Completing the square for a Coulomb potential with a 1/r⁶ core in three dimensions

(a) A particle in three dimensions has H = −∇² + V with V = 2/r⁶ − 12/r (ħ²/2m = 1). E₀ is its lowest energy with angular momentum ℓ = 1. Bound E₀ from below by factorizing H, and from above by a trial state.
(b) As in (a), with V = 2/r⁶ − 36/r.

Bounds are rounded outwards (lower ones down, upper ones up). Gaps, and the percentages by which bounds miss, come from the rounded numbers as printed.

(a) Writing ψ = rYf(r), with Y a spherical harmonic, makes f a radial function in 5 dimensions, with ∇²f = f″ + 4f′/r and weight r⁴.

For real W(r), integrating ‖f′ + Wf‖² by parts gives H = A†A + U, with A = d/dr + W and U = V + div W − W², where div W = W′ + 4W/r (it is enough to treat f that vanish near r = 0). As A†A ≥ 0, E₀ ≥ inf U, and a number lies under U if the difference can be written with no negative term.

With W = a, U = −a² + (4a − 12)/r + 2/r⁶, and inf U is largest near a = 1.69. For W = 2,
  div W = 8/r and W² = 4
  U = −4 − 4/r + 2/r⁶
  r⁶(U + 167/25) = 67r⁶/25 − 4r⁵ + 2 = r(r − 5/4)²(67r³/25 + 27r²/10 + 41r/16 + 35/16) + (375/256)(r − 7/6)² + 19/3072 ≥ 0
so E₀ ≥ −167/25 = −6.68.

With W = b + a/r², U = −b² + (4b − 12)/r − 2ab/r² + 2a/r³ − a²/r⁴ + 2/r⁶, and inf U is largest near a = −1.73 and b = 2.15. For W = 43/20 − 17/(10r²),
  div W = 43/(5r) − 17/(5r³) and W² = 1849/400 − 731/(100r²) + 289/(100r⁴)
  U = −1849/400 − 17/(5r) + 731/(100r²) − 17/(5r³) − 289/(100r⁴) + 2/r⁶
  r⁶(U + 41/8) = 201r⁶/400 − 17r⁵/5 + 731r⁴/100 − 17r³/5 − 289r²/100 + 2 = r(r − 1)²[(201/400)r(r − 3)² + (31/50)(r − 501/248)² + 1983/3968] + (461/400)(r − 606/461)² + 391/46100 ≥ 0
so E₀ ≥ −41/8 > −5.13.

Upper bound. The mean energy of any trial state is at least E₀. Take f = φ = r^(9/2) e^(−4r), so that f′/φ = 9/(2r) − 4. Averaging over the normalized φ², ⟨rⁿ⁺¹⟩/⟨rⁿ⟩ = (n + 14)/8, so ⟨1/r⁶⟩ = 4096/19305, ⟨1/r²⟩ = 16/39 and ⟨1/r⟩ = 8/13. Then
  kinetic = ⟨16 − 36/r + 81/(4r²)⟩ = 16 − 288/13 + 108/13 = 28/13
  potential = ⟨−12/r + 2/r⁶⟩ = −96/13 + 8192/19305 = −10336/1485
and E₀ ≤ 28/13 − 10336/1485 < −4.80.

So −5.13 ≤ E₀ ≤ −4.80, a gap of 6.7% of the binding energy. Numerically (uncertified) E₀ ≈ −4.925. On the same scale the lower bounds −6.68 and −5.13 miss it by 36% and 4.2%, and the upper by 2.5%. In the numerical state, and for the last W, ⟨A†A⟩ makes up 25% of E₀ + 41/8 and ⟨U + 41/8⟩ the other 75%.

(b) With W = a, U = −a² + (4a − 36)/r + 2/r⁶, and inf U is largest near a = 2.34. For W = 3,
  div W = 12/r and W² = 9
  U = −9 − 24/r + 2/r⁶
  r⁶(U + 33) = 24r⁶ − 24r⁵ + 2 = (r − 5/6)²(24r⁴ + 16r³ + 10r² + 50r/9 + 125/54) + 763/1944 ≥ 0
so E₀ ≥ −33.

With W = b + a/r², U = −b² + (4b − 36)/r − 2ab/r² + 2a/r³ − a²/r⁴ + 2/r⁶, and inf U is largest near a = −2.61 and b = 4.59. For W = 23/5 − 53/(20r²),
  div W = 92/(5r) − 53/(10r³) and W² = 529/25 − 1219/(50r²) + 2809/(400r⁴)
  U = −529/25 − 88/(5r) + 1219/(50r²) − 53/(10r³) − 2809/(400r⁴) + 2/r⁶
  r⁶(U + 25) = 96r⁶/25 − 88r⁵/5 + 1219r⁴/50 − 53r³/10 − 2809r²/400 + 2 = (r − 4/5)²[(r − 11/6)²(96r²/25 + 328r/125 + 1153/3750) + 2479r/28125 + 141181/67500] + 81r²/50000 + 1609r/78125 ≥ 0
so E₀ ≥ −25.

Upper bound. Take f = φ = r^(15/2) e^(−9r), so that f′/φ = 15/(2r) − 9. Averaging over the normalized φ², ⟨rⁿ⁺¹⟩/⟨rⁿ⟩ = (n + 20)/18, so ⟨1/r⁶⟩ = 19683/11305, ⟨1/r²⟩ = 18/19 and ⟨1/r⟩ = 18/19. Then
  kinetic = ⟨81 − 135/r + 225/(4r²)⟩ = 81 − 2430/19 + 2025/38 = 243/38
  potential = ⟨−36/r + 2/r⁶⟩ = −648/19 + 39366/11305 = −346194/11305
and E₀ ≤ 243/38 − 346194/11305 < −24.22.

So −25.00 ≤ E₀ ≤ −24.22, a gap of 6.0% of the height above the bottom of the well (12.9). Numerically (uncertified) E₀ ≈ −24.459. On the same scale the lower bounds −33.00 and −25.00 miss it by 66% and 4.2%, and the upper by 1.9%. In the numerical state, and for the last W, ⟨A†A⟩ makes up 14% of E₀ + 25 and ⟨U + 25⟩ the other 86%.